Glauber dynamics of a lattice gas on the breathing pyrochlore lattice

Every site of the breathing pyrochlore lattice (each site has 3 up-tetrahedron bonds and 3 down-tetrahedron bonds) has a particle (●) or none (○). A configuration's weight has a factor 3/2 per up-tetrahedron bond with both ends occupied, 0 per down-tetrahedron bond with both ends occupied and 1/8 per particle. At rate 1 each site is redrawn given the rest. Bound the generator's least nonzero decay rate Δ, for all large periodic systems whose sides are multiples of 6 cells.

All bounds and ranges are rounded outwards (lower limits down, upper ones up). The percentage width comes from the printed bounds.

Dobrushin's bound. A one-site difference between two coupled copies heals at rate 1. It spreads to a neighbour no faster than its influence, the total variation by which it changes that neighbour's law. So Δ ≥ 1 − Σ influence. Throughout, outside neighbours are treated as independent, even if shared or adjacent, which only adds cases. A site's law, as one neighbour (the partner) changes, with one row for each value of its odds:
other neighbours | odds ●:○ without the partner | P(●) if the partner is ●, ○ | influence
up-tetrahedron bond:
up-tetrahedron ●●, down-tetrahedron ●●● | 0:1 | 0, 0 | 0
up-tetrahedron ●●, down-tetrahedron ○○○ | 9:32 | 27/91, 9/41 | 288/3731
up-tetrahedron ●○, down-tetrahedron ○○○ | 3:16 | 9/41, 3/19 | 48/779
up-tetrahedron ○○, down-tetrahedron ○○○ | 1:8 | 3/19, 1/9 | 8/171
down-tetrahedron bond:
up-tetrahedron ●●●, down-tetrahedron ●● | 0:1 | 0, 0 | 0
up-tetrahedron ●●●, down-tetrahedron ○○ | 27:64 | 0, 27/91 | 27/91
up-tetrahedron ●●○, down-tetrahedron ○○ | 9:32 | 0, 9/41 | 9/41
up-tetrahedron ●○○, down-tetrahedron ○○ | 3:16 | 0, 3/19 | 3/19
up-tetrahedron ○○○, down-tetrahedron ○○ | 1:8 | 0, 1/9 | 1/9
With the largest influences rounded up, 1 − (3·0.0772 + 3·27/91) is about −0.12, so it fails.

Pairs. Minus the generator is a sum H of projectors hₓ = 1 − (conditional average over site x), which commute unless adjacent, so H² ≥ H + Σ{h,h′} over bonds. Also {h,h′} ≥ −c(h + h′), with c the two sites' maximal correlation given the rest. The largest distinct values:
bond | their odds without each other | joint weights | c²
up-tetrahedron | 9:32, 9:32 | [[243,576], [576,2048]] | 165888²/(819·2624·819·2624) = 0.005958
down-tetrahedron | 27:64, 27:64 | [[0,27], [27,64]] | 729²/(27·91·27·91) = 729/8281
So the largest c on each bond equals the largest influence, and this gains nothing on Dobrushin.

The coefficient of h may depend on the other sites, which h leaves alone. An exact check shows {h,h′} + ah + a′h′ ≥ 0 with these a, listed by the site's odds without its partner, for partner ●, ○ (a dash where h vanishes):
up-tetrahedron bond: 9:32 → −0.09, 0.2; 3:16 → −0.12, 0.13; 1:8 → −0.11, 0.1
down-tetrahedron bond: 27:64 → –, 0.3; 9:32 → –, 0.22; 3:16 → –, 0.16; 1:8 → –, 0.12
Over its bonds, a site's a add up to −3·0.09 + 3·0.3 = 0.63 amid up-tetrahedron ●●●, down-tetrahedron ○○○; 0.2 − 2·0.12 + 3·0.22 = 0.62 amid up-tetrahedron ●●○, down-tetrahedron ○○○; 2·0.13 − 0.11 + 3·0.16 = 0.63 amid up-tetrahedron ●○○, down-tetrahedron ○○○; 3·0.1 + 3·0.12 = 0.66 amid up-tetrahedron ○○○, down-tetrahedron ○○○. The largest possible sum is 0.66, so Δ ≥ 0.34.

Clusters. A semidefinite program shares the products in H² among the bonds and the connected sets of k sites, so that each set's Σb{h,h′} + Σah is ≥ 0 for every boundary. Then Δ ≥ 1 − Σa, summed over the sets that contain a site.
k | shapes | boundary cases | Δ ≥ (each a constant) | Δ ≥ (each a depends on the neighbours) | unknowns in the latter | seconds
2 | 2 | 23 | fails (≈ −0.12) | 0.392 | 10 | 0.03
3 | 3 | 145 | 0.359 | 0.632 | 41 | 0.2
4 | 6 | 734 | 0.547 | 0.705 | 92 | 2
Without the positive products of non-neighbours, k = 4 gives 0.704.

Upper bound. Δ ≤ ⟨H²⟩/⟨H⟩ for any test function. Take Σεₓuₓ, with u = 1, 0 on ●, ○ and ε having phases in multiples of π/3 whose differences have mean cosine 1 on up-tetrahedron bonds and −1/3 on down-tetrahedron bonds (averaging over the pattern's symmetric images gives every such bond that mean). With dₓ = hₓuₓ, the ratio is 1 + 2Σ_bonds Re(ε*ε′)⟨dd′⟩/Σ_sites |ε|²⟨d²⟩. Each average lies between its extremes over all boundary conditions of a surrounding patch:
patch | ⟨d²⟩ | ⟨dd′⟩ up-tetrahedron | ⟨dd′⟩ down-tetrahedron | Δ ≤
10 sites (0.05 s) | 0.0474 to 0.0838 | −0.00332 to −0.00106 | 0.0058 to 0.0108 | 0.893
14 sites (0.09 s) | 0.0484 to 0.0829 | −0.00324 to −0.00112 | 0.006 to 0.0107 | 0.888
20 sites (2 s) | 0.0589 to 0.0819 | −0.00316 to −0.0014 | 0.0062 to 0.0105 | 0.874
Per cell, the last is 1 + (−12·0.0014 − 4·0.0062)/(4·0.0819). So 0.705 ≤ Δ ≤ 0.874, a width of 19% of the upper bound.